Raising a 2-RDM bound without knowing the answer: 5 electrons in 6 orbitals of the radical cation of methyl isocyanide with its C1–N–C3 angle at 80°

C₂H₃N⁺, the radical cation of methyl isocyanide (SMILES C[N+]#[C-], with its heavy atoms numbered from the left), with its C1–N–C3 angle set to 80°. Its heavy atoms lie in the xy plane. Bond lengths in Å: C1–N 1.36; N–C3 1.15. We keep 5 electrons in 6 localized ROHF/6-31G orbitals of the doublet, and freeze the other 16. Filled in the mean field: 1 = σ(C1–N–C3), 2 = πz(N–C3). Half filled: 3 = sp(C3). Empty: 4 = πz*(N–C3), 5 = sp(C1) + p(C3), 6 = σ*(C1–N).

H = Σ h_pq E_pq + ½ Σ (pq|rs)(E_pq E_rs − δ_qr E_ps), where E_pq = a_p†a_q + b_p†b_q, and a and b annihilate up and down electrons. Our bounds are for this finite model, defined by these rounded integrals, with h_pq = h_qp, (pq|rs) = (qp|rs) = (rs|pq) and all others zero. Repulsion integrals under 10 were replaced by their mean field. All energies are in millihartree.
h11 = −3297, h22 = −2732, h33 = −2476, h44 = −2373, h55 = −2280, h66 = −2011, h13 = 52, h15 = −43, h16 = 205, h24 = −95, h35 = 48, h36 = 22, h56 = 30
(11|11) = 718, (11|22) = 480, (11|33) = 351, (11|44) = 489, (11|55) = 460, (11|66) = 651, (22|22) = 532, (22|33) = 436, (22|44) = 536, (22|55) = 463, (22|66) = 437, (33|33) = 655, (33|44) = 455, (33|55) = 522, (33|66) = 315, (44|44) = 559, (44|55) = 470, (44|66) = 451, (55|55) = 565, (55|66) = 419, (66|66) = 649
(12|12) = 24, (13|13) = 13, (14|14) = 20, (15|15) = 58, (16|16) = 154, (23|23) = 32, (24|24) = 168, (25|25) = 16, (26|26) = 13, (34|34) = 46, (35|35) = 65, (45|45) = 19, (46|46) = 17, (56|56) = 26
(11|13) = 12, (11|15) = 96, (11|16) = −39, (11|24) = 96, (11|35) = −18, (11|56) = −18, (22|13) = −14, (22|16) = −83, (22|24) = 25, (22|36) = −11, (22|56) = −21, (33|13) = −36, (33|15) = −63, (33|16) = −14, (33|24) = −124, (33|35) = 25, (33|36) = −27, (33|56) = 10, (44|13) = −12, (44|15) = 10, (44|16) = −97, (44|24) = 37, (44|36) = −14, (44|56) = −28, (55|13) = −18, (55|15) = −40, (55|16) = −13, (55|24) = −67, (55|36) = −12, (55|56) = 11, (66|13) = 19, (66|15) = 95, (66|24) = 105, (66|35) = −25, (66|36) = 13, (66|56) = −11
(12|14) = 17, (12|26) = −14, (12|45) = 11, (12|46) = −16, (13|15) = 12, (13|24) = 17, (13|35) = −19, (14|26) = −14, (14|46) = −16, (15|16) = −13, (15|24) = 67, (15|56) = −11, (16|24) = −62, (16|35) = −21, (16|36) = 12, (16|56) = 54, (23|34) = −35, (24|56) = −34, (25|45) = −12, (26|46) = 13

We want a good lower bound on the energy E of the lowest doublet, and will compare with a trial state only at the end. The variational 2-RDM (two-electron reduced density matrix) lower bound, or bootstrap, is a semidefinite program. Its unknowns are the one- and two-body moments (expectation values), and it minimizes ⟨H⟩ under conditions that the true state meets. The moments that it finds, the minimizer, need not be those of any state. They can be taken real, and averaged over spin rotations and the changes of orbitals' signs that leave H unchanged. For an open shell, averaging over rotations makes the program smaller but the bound weaker. We start with the sum rules ⟨N⟩ = 5, ⟨E_pq N⟩ = 5⟨E_pq⟩ and ⟨S²⟩ = ¾, and with ⟨O†O⟩ ≥ 0 for every O that removes two electrons (the P condition), adds two (Q) or moves one (G). At each step we try further conditions, going on to larger ones, up to a limit, if none gains much. We shortlist them by their results, and from that list keep the cheapest that gains at least two thirds as much as the best.

For orbital 1, say, α1 = a1†a1, β1 = b1†b1, α1′ = 1 − α1, n1 = E11, m1 = 2 − n1, q1 = n1 − 1, S1 is its spin, and z1, s1 and d1 project on zero, single and double occupation. Numbers are computed in floating point unless they are called proved. Proved bounds are rounded outwards. Unproved energies and gains can be off by 1 in their last digit, as we round them so that they add up. Working uses the printed numbers, an expectation value given without working uses the unrounded moments, and a 0 may be a small number rounded.

Step 1. P, Q and G give −9962.009. We show a few of the moments, rounded, in units of 10⁻⁴.
moment | meaning | minimizer
m2 | holes in πz(N–C3) | 1177
n4 | electrons in πz*(N–C3) | 1004
m1 | holes in σ(C1–N–C3) | 211
m2n4 | holes in πz(N–C3) times electrons in πz*(N–C3) | 1977
m1n6 | holes in σ(C1–N–C3) times electrons in σ*(C1–N) | 292
m1n5 | holes in σ(C1–N–C3) times electrons in orbital 5 | 218
S3·S4 | spin correlation of sp(C3) and πz*(N–C3) | −67
S1·S2 | spin correlation of σ(C1–N–C3) and πz(N–C3) | −52
S1·S5 | spin correlation of σ(C1–N–C3) and orbital 5 | −49
E42² | a pair from πz(N–C3) to πz*(N–C3) | −3897
E51E42 | electrons from σ(C1–N–C3) to orbital 5 and from πz(N–C3) to πz*(N–C3) | −1816
E61² | a pair from σ(C1–N–C3) to σ*(C1–N) | −1523

Erdahl's T1 condition is ⟨O†O + OO†⟩ ≥ 0 for any sum O of products of three annihilators. The three-body terms cancel. T2 is like T1, but for products of a creator followed by two annihilators. The negative eigenvalues of the whole T1 matrix, over spin orbitals, add up to −1793 in those units, with most weight on products of the orbitals 234 (20%), 126 (10%), 124 (6%) and 146 (6%). Those of T2 add up to −8161, led by 4†24 (7%), 4†34 (7%), 3†24 (5%) and 2†23 (4%).

To find the numbered tests, we scan thousands of simple inequalities at the minimizer, and pick a few that it breaks, favouring short ones with a large estimated gain.

(1) X = m2 − n4, or 2 less the electrons in πz(N–C3) and πz*(N–C3), takes integer values, so X² ≥ X.
⟨X⟩ = ⟨m2 − n4⟩ = 1177 − 1004 = 173
⟨X²⟩ = ⟨m2 + n4 + 2 z2 + 2 d4 − 2 m2n4⟩ = 1177 + 1004 + 2(445) + 2(456) − 2(1977) = 29
⟨½X(X − 1)⟩ = ½(29) − ½(173) = −72, which is impossible.

(2) An orbital that is empty or doubly occupied acts as a spin ½ (Anderson's pseudospin), which adding a pair flips. W = ¼[(n1 − 1)(n3 − 1) − (E13² + E31²)] is a product of the pseudospins of σ(C1–N–C3) and sp(C3). It is ¼ or −¾ if neither is singly occupied, and otherwise 0. So W ≤ ¼(1 − s3).
⟨¼(1 − s3) − W⟩ = ⟨¼ − ¼ q3 − ¼ s3 + ¼ m1q3 + ½ E31²⟩ = 2500 − ¼(66) − ¼(9932) + ¼(−115) + ½(0) = −28.25, which is impossible.

(3) The spin of σ(C1–N–C3) can't pair fully with πz(N–C3) and orbital 5 at once. They have spin j ≤ 1, and its product with a spin ½ is at least −(j + 1)/2. So S1·(S2 + S5) ≥ −s1.
⟨s1 + S1·S2 + S1·S5⟩ = 67 + (−52) + (−49) = −34, which is impossible.

T2′ extends T2 by letting each of its two squares add its own single annihilators, on any of the same orbitals, to O. Braces limit O to some orbitals. Three sets in braces give the orbitals for each of O's three factors. Doublet or quartet limits O to that spin. We can ask that a few orbitals have a positive reduced density matrix, with only the electron numbers and spins that the other orbitals can complete. Its higher moments are new unknowns, shared with any other condition on those orbitals.
A condition's cost is its number of Lagrange multipliers: one for an equation or inequality, and r(r + 1)/2 for each spin block with r rows, which makes 2034 for P, Q and G. Its least eigenvalue is that of its matrix at the current minimizer, in the moments' units, with a row for each distinct product of operators. Its gain is the rise in the bound when we add it and solve again. A density matrix has a row for each allowed state. Higher moments are chosen to make the least eigenvalue as large as possible, even where kept conditions share them.
To search for good orbitals for a type of condition, we estimate the gains of many choices, solve with up to three of the most promising, and list the best. Other candidates may just take the orbitals of a numbered test. In all we solve with 16 conditions, and list 9.
condition | cost | least eigenvalue | gain
(2) alone | 1 | – | 0.482
(1) alone | 1 | – | 0.559
density matrix of {1,3} | 15 | −14 | 0.612
(1) for every choice of orbitals | 15 | – | 0.634
T1 on {2,3,4} | 37 | −180 | 4.198
T2 on {2,4}†{3}{2,4} | 46 | −225 | 3.789
quartet T2 on {1}†{1,3,4,5}{2,3,4,5} | 55 | −28 | 0.436
density matrix of {1,2,5} | 104 | −1.1 | 0.262
T2′ on {2,4}†{2,3}{3,4} | 231 | −251 | 4.158
We keep T1 on {2,3,4}, and the bound rises to −9957.811.

Step 2. From here on we mostly pick moments that have changed a lot, or that a test below depends on.
moment | meaning | last minimizer | minimizer
s3 | sp(C3) singly occupied | 9932 | 9966
S2·S3 | spin correlation of πz(N–C3) and sp(C3) | 15 | −99
S2·S6 | spin correlation of πz(N–C3) and σ*(C1–N) | 18 | 30
S3·S6 | spin correlation of sp(C3) and σ*(C1–N) | 2 | 21
E61² | a pair from σ(C1–N–C3) to σ*(C1–N) | −1523 | −1593

The negative eigenvalues of T1 add up to −1198, led by 126 (15%), 146 (14%), 156 (9%) and 336 (7%). Those of T2 add up to −6019, led by 2†16 (4%), 5†16 (4%), 4†16 (4%) and 4†24 (4%).

(4) An odd number of electrons in orbital 5 leaves a net spin. With Y = 2 q3 + n5 − 1 and T = 2 S1 + S5, Y + 2Tz is odd, so its square is at least 1, and averaging over rotations gives 3Y² + 4T² ≥ 3.
⟨Y²⟩ = ⟨5 − 4 q3 − n5 − 4 s3 + 2 d5 + 4 q3n5⟩ = 50000 − 4(32) − 186 − 4(9966) + 2(35) + 4(−77) = 9584
⟨T²⟩ = ⟨3 s1 + ¾ s5 + 4 S1·S5⟩ = 3(56) + ¾(117) + 4(−46) ≈ 72
⟨3Y² + 4T² − 3⟩ = 3(9584) + 4(72) − 30000 = −960, which is impossible.

(5) While σ*(C1–N) holds one electron, the other orbitals have spin 0 or 1, to make ½ in all. Then S6·S = ½(S² + S6² − (S − S6)²) is ¾ or −¼. So S6·S ≤ ¾ s6.
⟨S6·S⟩ = ⟨¾ s6 + S1·S6 + S2·S6 + S3·S6 + S4·S6 + S5·S6⟩ = ¾(27) + (−15) + 30 + 21 + (−3) + 20 ≈ 73
⟨¾ s6 − S6·S⟩ = ¾(27) − 73 ≈ −53, which is impossible.

(6) W = S1·S6 − 3 S2·S6 vanishes unless σ*(C1–N) has an unpaired electron. If only orbital 1 has one too, W ≥ −¾, and if only 2 has, W ≥ −¾. If both have, W is −½ in the quartet and ½ ± ½√13 in the doublets. So, rounding down, W ≥ −(11/8) s6.
⟨(11/8) s6 + S1·S6 − 3 S2·S6⟩ = (11/8)(27) + (−15) − 3(30) ≈ −68, which is impossible.

We solve with 19 conditions, and list 10.
condition | cost | least eigenvalue | gain
(5) alone | 1 | – | 0.441
(6) alone | 1 | – | 0.230
(4) alone | 1 | – | 0.399
(5) for every choice of orbitals | 6 | – | 0.441
T2′ on {1,3} | 81 | −45 | 0.453
density matrix of {1,2,6} | 104 | −3.1 | 0.648
T2′ on {1,5}†{3}{1,5} | 115 | −36 | 0.686
T1 on {1,3}{1,5,6}{3,5,6} | 181 | −47 | 2.422
T2 on {1,5}†{1,3}{3,5,6} | 308 | −47 | 1.786
T2 on {1,3,5} | 423 | −48 | 1.611
We keep T1 on {1,3}{1,5,6}{3,5,6}, and the bound rises to −9955.389.

Step 3.
moment | meaning | last minimizer | minimizer
n5 | electrons in orbital 5 | 186 | 138
n6 | electrons in σ*(C1–N) | 174 | 151
q3 | excess electrons in sp(C3) | 32 | −19
S2·S6 | spin correlation of πz(N–C3) and σ*(C1–N) | 30 | 26
E51E24 | electrons from σ(C1–N–C3) to orbital 5 and from πz*(N–C3) to πz(N–C3) | 389 | 366

The negative eigenvalues of T1 add up to −717, led by 126 (23%), 146 (16%), 225 (5%) and 234 (5%). Those of T2 add up to −3731, led by 5†16 (6%), 1†14 (4%), 1†12 (4%) and 4†16 (4%).

(7) An odd number of electrons in πz(N–C3) leaves a net spin. With Y = m2 − 1 and T = S2 − 2 S6, Y + 2Tz is odd, so 3Y² + 4T² ≥ 3.
⟨Y²⟩ = ⟨1 − m2 + 2 z2⟩ = 10000 − 1013 + 2(343) = 9673
⟨T²⟩ = ⟨¾ s2 + 3 s6 − 4 S2·S6⟩ = ¾(326) + 3(18) − 4(26) = 194.5
⟨3Y² + 4T² − 3⟩ = 3(9673) + 4(194.5) − 30000 = −203, which is impossible.

We solve with 16 conditions, and list 7.
condition | cost | least eigenvalue | gain
density matrix of {2,6} | 15 | −11 | 0.216
T1 on {1,2,4,6} | 220 | −23 | 0.451
T2 on {1,5}†{1,3}{3,5,6} | 308 | −18 | 0.563
T2′ on {1,5,6} | 606 | −32 | 0.715
T1 on {1,2,5}{1,2,4,6}{2,4,5,6} | 796 | −36 | 1.967
T2′ on {2,4,5,6}†{6}{1,2,5,6} | 819 | −35 | 1.566
T2 on {1,2,3,4,5,6}†{6}{1,2,5} | 837 | −35 | 1.915
We keep T1 on {1,2,5}{1,2,4,6}{2,4,5,6}, and the bound rises to −9953.422.

Step 4.
moment | meaning | last minimizer | minimizer
n6 | electrons in σ*(C1–N) | 151 | 128
m2q3 | holes in πz(N–C3) times excess electrons in sp(C3) | −70 | 6
S2·S6 | spin correlation of πz(N–C3) and σ*(C1–N) | 26 | 7
E53m1 | an electron from sp(C3) to orbital 5, times holes in σ(C1–N–C3) | 16 | −10
E21E54 | electrons from σ(C1–N–C3) to πz(N–C3) and from πz*(N–C3) to orbital 5 | −281 | −242

The negative eigenvalues of T1 add up to −504, led by 234 (17%), 126 (13%), 146 (12%) and 124 (6%). Those of T2 add up to −2747, led by 1†12 (5%), 1†14 (5%), 3†24 (4%) and 1†13 (4%).

(8) This tests the amplitude for moving an electron from σ(C1–N–C3) to orbital 5 with the T2 operators u = b1†a1a5, v = b1†a1a6, w = b5†a3a5 and x = b3†a1a3, writing (u,v) for ⟨u†v + vu†⟩.
(u,u) = ⟨α1β1′α5 + α1′β1α5′⟩ = ⟨½ m1 − z1 + ⅔ S1·S5⟩ = ½(211) − 68 + ⅔(−42) = 9.5
(v,v) = ⟨α1β1′α6 + α1′β1α6′⟩ = ⟨½ m1 − z1 + ⅔ S1·S6⟩ = ½(211) − 68 + ⅔(−14) ≈ 28.2
(w,w) = ⟨α3α5β5′ + α3′α5′β5⟩ = ⟨½ n5 − d5 + ⅔ S3·S5⟩ = ½(143) − 19 + ⅔(8) ≈ 58
(x,x) = ⟨α1α3β3′ + α1′α3′β3⟩ = ⟨½ s3 + ⅔ S1·S3⟩ = ½(9981) + ⅔(−30) = 4970.5
(u,v) = ⟨−a6†a5α1′ + a6†a5β1′⟩ = ⟨⅙ E65m1 − ⅓ E61E15⟩ = ⅙(−33) − ⅓(−62) ≈ 15.2
(u,w) = ⟨−a1†b5†b1a3⟩ = ⟨⅙ E53m1 − ⅓ E51E13⟩ = ⅙(−10) − ⅓(38) ≈ −14.3
(u,x) = ⟨−a5†b3†b1a3⟩ = ⟨−⅙ E51 − ⅙ E51q3 − ⅓ E31E53⟩ = −⅙(−235) − ⅙(4) − ⅓(820) ≈ −235
(v,w) = 0
(v,x) = ⟨−a6†b3†b1a3⟩ = ⟨−⅙ E61 − ⅙ E61q3 − ⅓ E31E63⟩ = −⅙(21) − ⅙(4) − ⅓(10) = −7.5
(w,x) = ⟨a5†b3†b5a1⟩ = ⟨⅙ E31n5 + ⅓ E51E35⟩ = ⅙(0) + ⅓(−2) ≈ −0.7
For O = 20u − 8v + 4w + x, (O,O) = 400(9.5) + 64(28.2) + 16(58) + 4970.5 − 320(15.2) + 160(−14.3) + 40(−235) − 64(0) − 16(−7.5) + 8(−0.7) ≈ −4934, which is impossible.

(9) W = 3 S1·S6 + 2 S4·S6 vanishes unless σ*(C1–N) has an unpaired electron. If only orbital 1 has one too, W ≥ −9/4, and if only 4 has, W ≥ −3/2. If both have, W is 5/4 in the quartet and −5/4 ± ½√7 in the doublets. So, rounding down, W ≥ −(21/8) s6.
⟨(21/8) s6 + 3 S1·S6 + 2 S4·S6⟩ = (21/8)(23) + 3(−14) + 2(−15) ≈ −11.6, which is impossible.

We solve with 27 conditions, and list 12.
condition | cost | least eigenvalue | gain
(8) alone | 1 | – | 0.223
(9) for every choice of orbitals | 120 | – | 0.025
T2 on {1,5}†{3,5}{1,3,6} | 308 | −17 | 0.315
T2 on {1,3,5} | 423 | −17 | 0.244
T2′ on {1,3,5} | 606 | −17 | 0.254
quartet T2 on {1,3,5,6}†{1,4,5,6}{3,4,5,6} | 820 | −18 | 0.659
T2 on {1,2,3,4,5,6}†{6}{1,2,5} | 837 | −17 | 0.638
T1 on {1,2,3,4,6} | 875 | −35 | 0.213
quartet T2 on {1,3,5,6}†{1,2,3,4,6}{2,3,4,5,6} | 1830 | −28 | 0.881
T2 on {1,3,5,6} | 2380 | −25 | 0.999
all of T1 | 2695 | −40 | 0.782
T2′ on {1,3,5,6} | 2928 | −27 | 1.198
We keep quartet T2 on {1,3,5,6}†{1,2,3,4,6}{2,3,4,5,6}, and the bound rises to −9952.541.

Step 5.
moment | meaning | last minimizer | minimizer
n5 | electrons in orbital 5 | 143 | 126
S1·S3 | spin correlation of σ(C1–N–C3) and sp(C3) | −30 | −20
S4·S5 | spin correlation of πz*(N–C3) and orbital 5 | 5 | −7
E51E24 | electrons from σ(C1–N–C3) to orbital 5 and from πz*(N–C3) to πz(N–C3) | 342 | 324
E61E42 | electrons from σ(C1–N–C3) to σ*(C1–N) and from πz(N–C3) to πz*(N–C3) | 823 | 871

The negative eigenvalues of T1 add up to −172, led by 234 (19%), 233 (13%), 126 (10%) and 335 (7%). Those of T2 add up to −1142, led by 4†26 (6%), 4†34 (5%), 2†14 (5%) and 2†23 (5%).

condition | cost | least eigenvalue | gain
density matrices of {1,2,3,4} and {1,3,5,6} | 1692 | −0.57 | 1.925
all of T1 | 2695 | −17 | 0.474
quartet T2 on {1,2,4,5,6}†{1,3,4,5,6}{2,3,4,5,6} | 2850 | −17 | 0.303
T2′ on {1,3,5,6} | 2928 | −19 | 0.529
T2 on {1,4,5,6}†{1,2,3,6}{2,3,4,5,6} | 9346 | −19 | 0.818
We keep the density matrices of {1,2,3,4} and {1,3,5,6}, and the bound rises to −9950.616.

Step 6.
moment | meaning | last minimizer | minimizer
n5 | electrons in orbital 5 | 126 | 100
m2n6 | holes in πz(N–C3) times electrons in σ*(C1–N) | 128 | 74
S1·S4 | spin correlation of σ(C1–N–C3) and πz*(N–C3) | 20 | 9
E42² | a pair from πz(N–C3) to πz*(N–C3) | −3521 | −3530
E51E61 | electrons from σ(C1–N–C3) to orbital 5 and from σ(C1–N–C3) to σ*(C1–N) | 14 | 48

The negative eigenvalues of T1 add up to −79, led by 234 (27%), 225 (16%), 126 (10%) and 233 (10%). Those of T2 add up to −388, led by 4†25 (7%), 3†24 (6%), 6†16 (5%) and 2†23 (5%).

We solve with 5 conditions, and list 4.
condition | cost | least eigenvalue | gain
all of T1 | 2695 | −20 | 0.134
quartet T2 on {1,2,4,5,6}†{1,3,4,5,6}{2,3,4,5,6} | 2850 | −2.5 | 0.070
T2′ on {1,2,4,5,6}†{1,2,6}{1,5,6} | 3705 | −4.5 | 0.123
T2 on {1,4,5,6}†{1,2,3,6}{2,3,4,5,6} | 9346 | −4.2 | 0.104
We keep all of T1, and the bound rises to −9950.482.

We stop here, as the conditions' gains have become small next to their total so far.

How much is still missing? The bound has risen by 11.527, while the sum of T2's negative eigenvalues, in units of 10⁻⁴, has gone from −8161 to −129. But that sum can't see what T2 itself misses, so a small one doesn't mean a small gap. To know, we need an upper bound.
A configuration lists the number of electrons in each orbital. The upper bound comes from a trial state, here the lowest doublet eigenvector, at −9948.856. Its main configurations, with their weights rounded down, are 221000 93.4%, 201200 3.2%, 211100 1.9%, 111110 0.49%, 021002 0.38%, 111101 0.22%. So the gap was 13.153 and is now 1.626, with 88% of it closed.

These six additions cost 7231. Leaving out each addition in turn would lose 0.000, 0.000, 0.000, 0.090, 1.585 and 0.134. So T1 on {1,2,5}{1,2,4,6}{2,4,5,6}, for one, could now be dropped. For comparison, P, Q and G would leave 3.784 with all of T1 at a cost of 2695, or 0.332 with all of T2′ at a cost of 30201.

For the member of the multiplet with Sz = S, which S₊ annihilates, instead of the average over rotations, P, Q and G alone would cost 5772 and leave an energy gap of 4.849.

For the conditions that we kept, the Lagrange multipliers write H as a constant plus terms with nonnegative expectation values (a sum-of-squares certificate, too long to print). Rounding them and the trial state, checking in exact arithmetic and rounding the result outwards proves −9950.483 ≤ E ≤ −9948.855.
Evaluating the certificate in the trial state shows where the remaining gap is, rounded so as to add up: 0.068 in P, 0.852 in G, 0.106 in quartet T2 on {1,3,5,6}†{1,2,3,4,6}{2,3,4,5,6}, 0.373 in the density matrices of {1,2,3,4} and {1,3,5,6} and 0.227 in all of T1. The other conditions have under 0.001 each.